Ground state of 6 logarithmic charges on the interval (−1, 3) beside 3 fixed charges

6 classical unit charges move on the interval (−1, 3), with the pair energy −ln|x − x′|. Each also has the energy U(x) = −(1/2) ln|x + 1| − (3/2) ln|x| − ln|x − 3|, from a charge 1/2 fixed at −1, a charge 3/2 fixed at 0 and a charge 1 fixed at 3. Find the lowest energy E₀, and how many charges lie on each side of 0.

Bounds, including the cost of any other n, are rounded outwards (lower ones down, upper ones up). Gaps come from the printed bounds.

With the order fixed, and the number n of charges left of 0, every term is convex, so the energy lies above its tangent plane and a stationary point is that sector's minimum. Following Stieltjes, let y = Π(x − x_i). The force on x_i from the other mobile charges is y″/(2y′), and must equal U′ = −(1/2)/(x + 1) − (3/2)/x − 1/(x − 3). So (x³ − 2x² − 3x)y″ + (6x² − 7x − 9)y′ vanishes at all 6 zeros of y, and is a multiple of y. The leading power fixes the factor as 66x + λ, with λ still free.

Moving 66xy to the left leaves a tridiagonal eigenvalue problem for λ:
1 ↦ −66x
x ↦ −60x² − 7x − 9
x² ↦ −52x³ − 18x² − 24x
x³ ↦ −42x⁴ − 33x³ − 45x²
x⁴ ↦ −30x⁵ − 52x⁴ − 72x³
x⁵ ↦ −16x⁶ − 75x⁵ − 105x⁴
x⁶ ↦ −102x⁶ − 144x⁵
The leading minors of λ minus this matrix, by the three-term recursion, are
λ
λ² + 7λ − 594
λ³ + 25λ² − 1908λ − 10692
λ⁴ + 58λ³ − 3423λ² − 90036λ + 1037124
λ⁵ + 110λ⁴ − 3431λ³ − 343632λ² + 2125044λ + 86263056
λ⁶ + 185λ⁵ + 1669λ⁴ − 783657λ³ − 12864906λ² + 529254756λ + 3202788600
λ⁷ + 287λ⁶ + 18235λ⁵ − 866859λ⁴ − 84892896λ³ + 8762472λ² + 52290672336λ + 127934356176

The last has 7 real roots. Each gives a y with a different n, as isolating its zeros in interval arithmetic shows, so every sector is covered. Σx and E use the unrounded zeros.
λ | Σx | zeros | n | E, at least
−157.448 | −3.465 | −0.975, −0.873, −0.706, −0.501, −0.293, −0.118 | 6 | 19.0503
−108.83 | −0.427 | −0.968, −0.84, −0.633, −0.39, −0.163, 2.568 | 5 | 5.5955
−67.099 | 2.181 | −0.959, −0.793, −0.532, −0.241, 2.006, 2.701 | 4 | −3.4233
−32.033 | 4.373 | −0.945, −0.724, −0.381, 1.44, 2.223, 2.76 | 3 | −8.6746
−2.471 | 6.221 | −0.924, −0.609, 0.933, 1.689, 2.337, 2.794 | 2 | −10.679492
25.277 | 7.955 | −0.878, 0.555, 1.196, 1.848, 2.415, 2.818 | 1 | −9.6863
55.604 | 9.85 | 0.335, 0.821, 1.397, 1.977, 2.481, 2.839 | 0 | −5.3696
Each sector attains its E, so −10.679492 ≤ E₀ ≤ −10.679491, with n = 2. Any other n costs at least 0.99 more. For n = 2, y ≈ x⁶ − 6.221x⁵ + 10.24x⁴ + 3.477x³ − 16.22x² + 1.590x + 5.788.

Cluster bounds, for comparison. Averaging over all subsets of m charges, E is 30/(m(m − 1)) times the mean energy of a subset in the weaker field tU, with t = (m − 1)/5. The same equation gives a subset's minimum. The last column is the gap per pair, relative to the unit coupling.
m | t | best positions | minimum | factor | lower bound | gap
2 | 1/5 | −0.856, 2.545 | −1.50286 | 15 | −22.543 | 79%
3 | 2/5 | −0.869, 1.344, 2.692 | −3.34732 | 5 | −16.737 | 40%
4 | 3/5 | −0.874, 0.885, 1.964, 2.758 | −5.38371 | 5/2 | −13.460 | 19%
5 | 4/5 | −0.924, −0.556, 1.217, 2.126, 2.76 | −7.65151 | 3/2 | −11.478 | 5.3%